Testing second-order perturbation theory for a particle on the 3-sphere

(a) A particle on the unit 3-sphere has H = −∇² + V with V = −3 cos θ + (1/2) cos²θ (ħ²/2m = 1), where θ is the angle from a pole. E₀ is its lowest energy. Let C be the energy through second order in P = V. First order is too high and the second-order term is negative, which suggests E₀ ≥ C. Prove or refute this.
(b) As in (a), with V = −3 cos θ + cos²θ.

Bounds are rounded outwards (lower ones down, upper ones up), and in the proof C is rounded towards E₀. Gaps and percentages come from the rounded numbers as printed.

(a) The ground state has no node, so work among functions of θ alone. Here ∇²ψ = ψ″ + 2ψ′ cot θ, with weight sin²θ. With c = cos θ ∈ [−1, 1], V = c²/2 − 3c.

Without P = c²/2 − 3c the state is φ = 1, at energy 0. Averaging over the normalized measure, ⟨cⁿ⁺²⟩/⟨cⁿ⟩ = (n + 1)/(n + 4) and odd moments vanish, so ⟨c²⟩ = 1/4 and ⟨c⁴⟩ = 1/8. Then the first order is ⟨c²/2 − 3c⟩ = 1/8. The correction gφ solves −∇²g = −c²/2 + 3c + 1/8, and matching powers gives g = c − c²/16. The second order is
  ⟨g(P − 1/8)⟩ = ⟨−c⁴/32 + 11c³/16 − 383c²/128 − c/8⟩ = −1/256 − 383/512 = −385/512
so C = 1/8 − 385/512 = −321/512 < −0.6269.

For real W(θ), integrating ‖ψ′ + Wψ‖² by parts gives H = A†A + U, with A = d/dθ + W and U = V + div W − W², where div W = W′ + 2W cot θ. As A†A ≥ 0, E₀ ≥ inf U, and a number lies under U if the difference can be written with no negative term. With W = (bc + a) sin θ, U = b²c⁴ + 2abc³ + (a² − b² + 4b + 1/2)c² + (−2ab + 3a − 3)c − a² − b, and inf U is largest near a = 0.854 and b = −0.200. For W = (17/20 − c/5) sin θ,
  div W = −4c²/5 + 51c/20 + 1/5 and W² = −c⁴/25 + 17c³/50 − 273c²/400 − 17c/50 + 289/400
  U = c⁴/25 − 17c³/50 + 153c²/400 − 11c/100 − 209/400
  U + 11/20 = (1 − c)[(99/1600)(c − 2/3)² + c²(381/1600 − c/25)] ≥ 0
so E₀ ≥ −11/20 = −0.55. That exceeds C, so the claim is true here.

Upper bound. The mean energy of any trial state is at least E₀. Take ψ = 1 + 3c/4, so that ψ′ = −(3/4) sin θ. Averaging over the normalized measure, ⟨cⁿ⁺²⟩/⟨cⁿ⟩ = (n + 1)/(n + 4) and odd moments vanish, so ⟨c²⟩ = 1/4 and ⟨c⁴⟩ = 1/8. Then
  norm = ⟨9c²/16 + 3c/2 + 1⟩ = 9/64 + 1 = 73/64
  kinetic = ⟨−9c²/16 + 9/16⟩ = −9/64 + 9/16 = 27/64
  potential = ⟨9c⁴/32 − 15c³/16 − 4c² − 3c⟩ = 9/256 − 1 = −247/256
and E₀ ≤ (27/64 − 247/256)/(73/64) = −139/292 < −0.4760.

A more flexible state does better. Take ψ = 1 + 7c/8 + c²/4, so that ψ′ = (−c/2 − 7/8) sin θ. With ⟨c⁶⟩ = 5/64 as well,
  norm = ⟨c⁴/16 + 7c³/16 + 81c²/64 + 7c/4 + 1⟩ = 1/128 + 81/256 + 1 = 339/256
  kinetic = ⟨−c⁴/4 − 7c³/8 − 33c²/64 + 7c/8 + 49/64⟩ = −1/32 − 33/256 + 49/64 = 155/256
  potential = ⟨c⁶/32 + c⁵/32 − 87c⁴/128 − 187c³/64 − 19c²/4 − 3c⟩ = 5/2048 − 87/1024 − 19/16 = −2601/2048
and E₀ ≤ (155/256 − 2601/2048)/(339/256) = −1361/2712 < −0.5018.

So −0.5500 ≤ E₀ ≤ −0.5018, a gap of 2.4% of the zero-point energy (2.00). Numerically (uncertified) E₀ ≈ −0.50234. On the same scale the lower bound misses it by 2.4%, and the upper bounds −0.4760 and −0.5018 by 1.3% and 0.027%. C ≈ −0.62695 lies below the numerical E₀ by 6.2% of that scale.

(b) With c = cos θ ∈ [−1, 1], V = c² − 3c.

Without P = c² − 3c the state is φ = 1, at energy 0. Averaging over the normalized measure, ⟨cⁿ⁺²⟩/⟨cⁿ⟩ = (n + 1)/(n + 4) and odd moments vanish, so ⟨c²⟩ = 1/4 and ⟨c⁴⟩ = 1/8. Then the first order is ⟨c² − 3c⟩ = 1/4. The correction gφ solves −∇²g = −c² + 3c + 1/4, and matching powers gives g = c − c²/8. The second order is
  ⟨g(P − 1/4)⟩ = ⟨−c⁴/8 + 11c³/8 − 95c²/32 − c/4⟩ = −1/64 − 95/128 = −97/128
so C = 1/4 − 97/128 = −65/128 < −0.50781.

With W = (bc + a) sin θ, U = b²c⁴ + 2abc³ + (a² − b² + 4b + 1)c² + (−2ab + 3a − 3)c − a² − b, and inf U is largest near a = 0.815 and b = −0.279. For W = (4/5 − c/4) sin θ,
  div W = −c² + 12c/5 + 1/4 and W² = −c⁴/16 + 2c³/5 − 231c²/400 − 2c/5 + 16/25
  U = c⁴/16 − 2c³/5 + 231c²/400 − c/5 − 39/100
  U + 17/40 = c⁴/16 − 2c³/5 + 231c²/400 − c/5 + 7/200 = (c − 1/5)²[(1 − c)(5/16 − c/16) + 9/80] + (9/500 − 3c/200) ≥ 0
so E₀ ≥ −17/40 = −0.425. That exceeds C, so the claim is true here.

Upper bound. Take ψ = 1 + 3c/4, so that ψ′ = −(3/4) sin θ. Averaging over the normalized measure, ⟨cⁿ⁺²⟩/⟨cⁿ⟩ = (n + 1)/(n + 4) and odd moments vanish, so ⟨c²⟩ = 1/4 and ⟨c⁴⟩ = 1/8. Then
  norm = ⟨9c²/16 + 3c/2 + 1⟩ = 9/64 + 1 = 73/64
  kinetic = ⟨−9c²/16 + 9/16⟩ = −9/64 + 9/16 = 27/64
  potential = ⟨9c⁴/16 − 3c³/16 − 7c²/2 − 3c⟩ = 9/128 − 7/8 = −103/128
and E₀ ≤ (27/64 − 103/128)/(73/64) = −49/146 < −0.33561.

A more flexible state does better. Take ψ = 1 + 5c/6 + c²/6, so that ψ′ = (−c/3 − 5/6) sin θ. With ⟨c⁶⟩ = 5/64 as well,
  norm = ⟨c⁴/36 + 5c³/18 + 37c²/36 + 5c/3 + 1⟩ = 1/288 + 37/144 + 1 = 121/96
  kinetic = ⟨−c⁴/9 − 5c³/9 − 7c²/12 + 5c/9 + 25/36⟩ = −1/72 − 7/48 + 25/36 = 77/144
  potential = ⟨c⁶/36 + 7c⁵/36 + 7c⁴/36 − 17c³/12 − 4c² − 3c⟩ = 5/2304 + 7/288 − 1 = −2243/2304
and E₀ ≤ (77/144 − 2243/2304)/(121/96) = −337/968 < −0.34814.

So −0.42500 ≤ E₀ ≤ −0.34814, a gap of 4.7% of the zero-point energy (1.65). Numerically (uncertified) E₀ ≈ −0.348336. On the same scale the lower bound misses it by 4.6%, and the upper bounds −0.33561 and −0.34814 by 0.77% and 0.012%. C ≈ −0.507813 lies below the numerical E₀ by 9.7% of that scale.